A Landau-level droplet of six bosons at L = 13 with V₀ and V₂ repulsion: bounds from smaller clusters

Six bosons in the plane are restricted to one Landau level, with orbitals of angular momentum 0, 1, 2, … and total angular momentum L = 13, which leaves 71 states. A pair of relative angular momentum m (even) has the energy V_m = 1 at m = 0, 0.25 at m = 2 and 0 beyond. Bound the least interaction energy E.

Bounds are rounded outwards (lower ones down, upper ones up), the certificate's constant down, and the first term of each S(x) up. Gaps come from the printed numbers.

The energy is Σ V_m n_m, where n_m ≥ 0 is the mean number of pairs with that m, so conditions on the n_m bound it from below. The m of the 15 pairs sum to 6/2 times the part of L that isn't in the centre of mass, so Σ m n_m ≤ 6·13/2 = 39, a mean m ≤ 13/5. The optimum, on the convex hull of V_m, is n₂ = 10.5 and n₄ = 4.5, with V₂ = 0.25 and V₄ = 0, so E ≥ 10.5·0.25 + 4.5·0 → 2.62.

The guiding-centre structure factor at wave number √x is a mean square. Averaged over directions, that says S(x) = 3 exp(x/2) + Σ n_m L_m(x) ≥ 0, with Laguerre's L_m. With the first term rounded up, that optimum has S(1.2) ≈ 5.47 + 10.5·(−0.680) + 4.5·(−0.546) ≈ −4.1. Imposing it at 19 points up to x = 5 gives 3.76, at n₀ ≈ 2.27, n₂ ≈ 5.95 and n₄ ≈ 6.77 (rounded afterwards). The rounded certificate is V_m ≥ 0.7243 − 0.1435 m + 0.2756 L_m(1.2) for m = 0, 2, …, 12, so E ≥ 15·0.7243 − 0.1435·39 − 0.2756·5.47 ≥ 3.76.

Clusters give another bound. Let e_k(M) be the least energy of k particles with angular momentum M. Any k of the six have the same energy per pair as the whole, and a mean internal M ≤ 13(k − 1)/5, so the lower convex hull of e_k over all M ≤ 13 bounds that energy. Only M near the mean are listed, but the hull also takes in the others, bounded by diagonalization or by the hull for k − 1.
k = 3, mean M ≤ 26/5: for M = 1 to 10, e₃ ≥ 3, 1.875, 1.3125, 1.3125, 1.0312, 0.4367, 0.4367, 0.4367, 0.104, 0.104. The one internal state at M = 3 has (3 V₀ + 9 V₂)/4. The hull rests on M = 3 and 6, so E ≥ (15/3)·[(4/15)·1.3125 + (11/15)·0.4367] ≥ 3.35.
k = 4, mean M ≤ 39/5: for M = 3 to 12, e₄ ≥ 3.75, 3, 2.9999, 2.2544, 1.9634, 1.4992, 1.4992, 1.3374, 1.2093, 0.6725. The hull rests on M = 4 and 8, so E ≥ (15/6)·[(1/20)·3 + (19/20)·1.4992] ≥ 3.93.
k = 5, mean M ≤ 52/5: for M = 6 to 13, e₅ ≥ 5.0993, 4.6021, 3.8072, 3.5445, 2.9793, 2.9793, 2.5321, 2.2761. The hull rests on M = 10 and 13, so E ≥ (15/10)·[(13/15)·2.9793 + (2/15)·2.2761] ≥ 4.32.

From above, the best single configuration, in the orbitals 0¹ 2⁴ 5¹ (exponents are occupations), has n₀, n₂, …, n₁₂ ≈ 5.63, 4.19, 3.50, 1.69, 0, 0, 0 and, from all its unrounded n_m, E ≤ 6.68. Diagonalization gives 3.46, 5.62, 5.40, 0.48, 0.03, 0.0007, 1×10⁻⁵ and E ≤ 4.87, with one unit of L in the centre of mass.
bound | largest matrix | E ≥ | gap/4.87 | time
pairs | 1 | 2.62 | 46% | –
pairs and S(x) | 1 | 3.76 | 23% | 1 ms
k = 3 | 14 | 3.35 | 31% | 10 ms
k = 4 | 34 | 3.93 | 19% | 10 ms
k = 5 | 57 | 4.32 | 11% | 8 ms

For L = 10 to 15, the best of these methods, rerun at each L, put E in [5.71, 5.92], [5.21, 5.63], [4.71, 4.87], [4.32, 4.87], [4.04, 4.41], [3.74, 3.99]. So it falls strictly on reaching L = 11, 12 and 15, where the lowest state can't be a centre-of-mass excitation.